The critical coupling of a confined well on the half-line

(a) A particle on the half-line is kept in 0 < x < 1, with ψ(0) = 0 and ∂ψ/∂n = −ψ at x = 1. It has H = p² − λv, with ħ = 1 and v = 1/x + 1. Enclose the coupling λ₁ above which it has a negative level.
(b) As in (a), with v = 1/x + 2.
(c) As in (a), with v = 1/x + 3.

Bounds are rounded outwards (lower ones down, upper ones up), and β is rounded up. Gaps and percentages come from the rounded numbers as printed.

(a) Writing ψ = xf(x) makes f a radial function in 3 dimensions, with ∇²f = f″ + 2f′/x and weight x². The wall sets f′(1) = −2f(1). Let G invert f ↦ −∇²f; here Gxⁿ = ((n + 4)/2 − xⁿ⁺²)/((n + 2)(n + 3)). Then 1/λ₁ is the top eigenvalue of the positive Birman–Schwinger operator K = Gv. The trace of K is (Gv)(0) = 3/4 + 1/3 = 13/12, so λ₁ ≥ 12/13 > 0.9230.

For f > 0 and g = Kf, −∇²g = vf, so Barta's inequality and the Rayleigh quotient of g give inf f/g ≤ λ₁ ≤ ∫vfg/∫vg². Integrals use ∫xⁿ = 1/(n + 3) with the weight.

With f = 2 − x², vf = 2/x + 2 − x − x² and g = (1/120)h, where h = 217 − 120x − 40x² + 10x³ + 6x⁴.
  (217 − 120x − 40x² + 10x³ + 6x⁴)(f/g − 11/10) = 13/10 + 132x − 76x² − 11x³ − 33x⁴/5 = x(1 − x)(468/5 + 88x/5 + 33x²/5) + 192x/5 + 13/10 ≥ 0
  ∫vfh = 217 + 194/3 − 537/4 − 157/5 + 32 + 6 − 2 − 2/3 = 3027/20
  ∫vh² = 47089/2 − 4991/3 − 13760 + 2196 + 2624 − 436/7 − 655/2 − 260/9 + 78/5 + 36/11 = 43454674/3465
So λ₁ ≥ 11/10 = 1.1 and λ₁ ≤ 120·(3027/20)/(43454674/3465) < 1.4483.

By the trace, K's other eigenvalues are at most 13/12 − 21727337/31465665 ≤ 0.4 = β. This f has ∫vf² = 2 + 4/3 − 1 − 4/5 + 1/6 + 1/7 = 129/70, and Temple's inequality for K gives λ₁ ≥ (∫vfg − β∫vf²)/(∫vg² − β∫vfg) = (1009/800 − 0.4·(129/70))/(21727337/24948000 − 0.4·(1009/800)) > 1.4304.

So 1.4304 ≤ λ₁ ≤ 1.4483, a gap of 1.2% of λ₁ itself. Numerically (uncertified) λ₁ ≈ 1.44437. On the same scale the lower bounds 0.9230, 1.1000 and 1.4304 miss it by 36%, 24% and 0.97%, and the upper by 0.27%.

(b) The trace of K is (Gv)(0) = 3/4 + 2/3 = 17/12, so λ₁ ≥ 12/17 > 0.7058.

With f = 2 − x², vf = 2/x + 4 − x − 2x² and g = (1/120)h, where h = 279 − 120x − 80x² + 10x³ + 12x⁴.
  (279 − 120x − 80x² + 10x³ + 12x⁴)(f/g − 43/50) = 3/50 + 516x/5 − 256x²/5 − 43x³/5 − 258x⁴/25 = x(1 − x)(1753/25 + 473x/25 + 258x²/25) + 827x/25 + 3/50 ≥ 0
  ∫vfh = 279 + 292 − 919/4 − 738/5 + 64 + 198/7 − 4 − 8/3 = 117293/420
  ∫vh² = 77841/2 + 29574 − 41040 − 7140 + 30128/3 + 2416 − 2695/2 − 3400/9 + 312/5 + 288/11 = 15412553/495
So λ₁ ≥ 43/50 = 0.86 and λ₁ ≤ 120·(117293/420)/(15412553/495) < 1.0764.

By the trace, K's other eigenvalues are at most 17/12 − 107887871/116120070 ≤ 0.49 = β. This f has ∫vf² = 2 + 8/3 − 1 − 8/5 + 1/6 + 2/7 = 529/210, and Temple's inequality for K gives λ₁ ≥ (∫vfg − β∫vf²)/(∫vg² − β∫vfg) = (117293/50400 − 0.49·(529/210))/(15412553/7128000 − 0.49·(117293/50400)) > 1.0694.

So 1.0694 ≤ λ₁ ≤ 1.0764, a gap of 0.65% of λ₁ itself. Numerically (uncertified) λ₁ ≈ 1.07463. On the same scale the lower bounds 0.7058, 0.8600 and 1.0694 miss it by 34%, 20% and 0.49%, and the upper by 0.16%.

(c) The trace of K is (Gv)(0) = 3/4 + 1 = 7/4, so λ₁ ≥ 4/7 > 0.5714.

With f = 2 − x², vf = 2/x + 6 − x − 3x² and g = (1/120)h, where h = 341 − 120x − 120x² + 10x³ + 18x⁴.
  (341 − 120x − 120x² + 10x³ + 18x⁴)(f/g − 7/10) = 13/10 + 84x − 36x² − 7x³ − 63x⁴/5 = x²(1 − x)(98/5 + 63x/5) + x(84 − 278x/5) + 13/10 ≥ 0
  ∫vfh = 341 + 602 − 1301/4 − 1603/5 + 96 + 458/7 − 6 − 6 = 62521/140
  ∫vh² = 116281/2 + 89001 − 78240 − 33340 + 21856 + 9444 − 6095/2 − 4100/3 + 702/5 + 972/11 = 10341556/165
So λ₁ ≥ 7/10 = 0.7 and λ₁ ≤ 120·(62521/140)/(10341556/165) < 0.8551.

By the trace, K's other eigenvalues are at most 7/4 − 36195446/30947895 ≤ 0.59 = β. This f has ∫vf² = 2 + 4 − 1 − 12/5 + 1/6 + 3/7 = 671/210, and Temple's inequality for K gives λ₁ ≥ (∫vfg − β∫vf²)/(∫vg² − β∫vfg) = (62521/16800 − 0.59·(671/210))/(2585389/594000 − 0.59·(62521/16800)) > 0.8513.

So 0.8513 ≤ λ₁ ≤ 0.8551, a gap of 0.44% of λ₁ itself. Numerically (uncertified) λ₁ ≈ 0.85410. On the same scale the lower bounds 0.5714, 0.7000 and 0.8513 miss it by 33%, 18% and 0.33%, and the upper by 0.12%.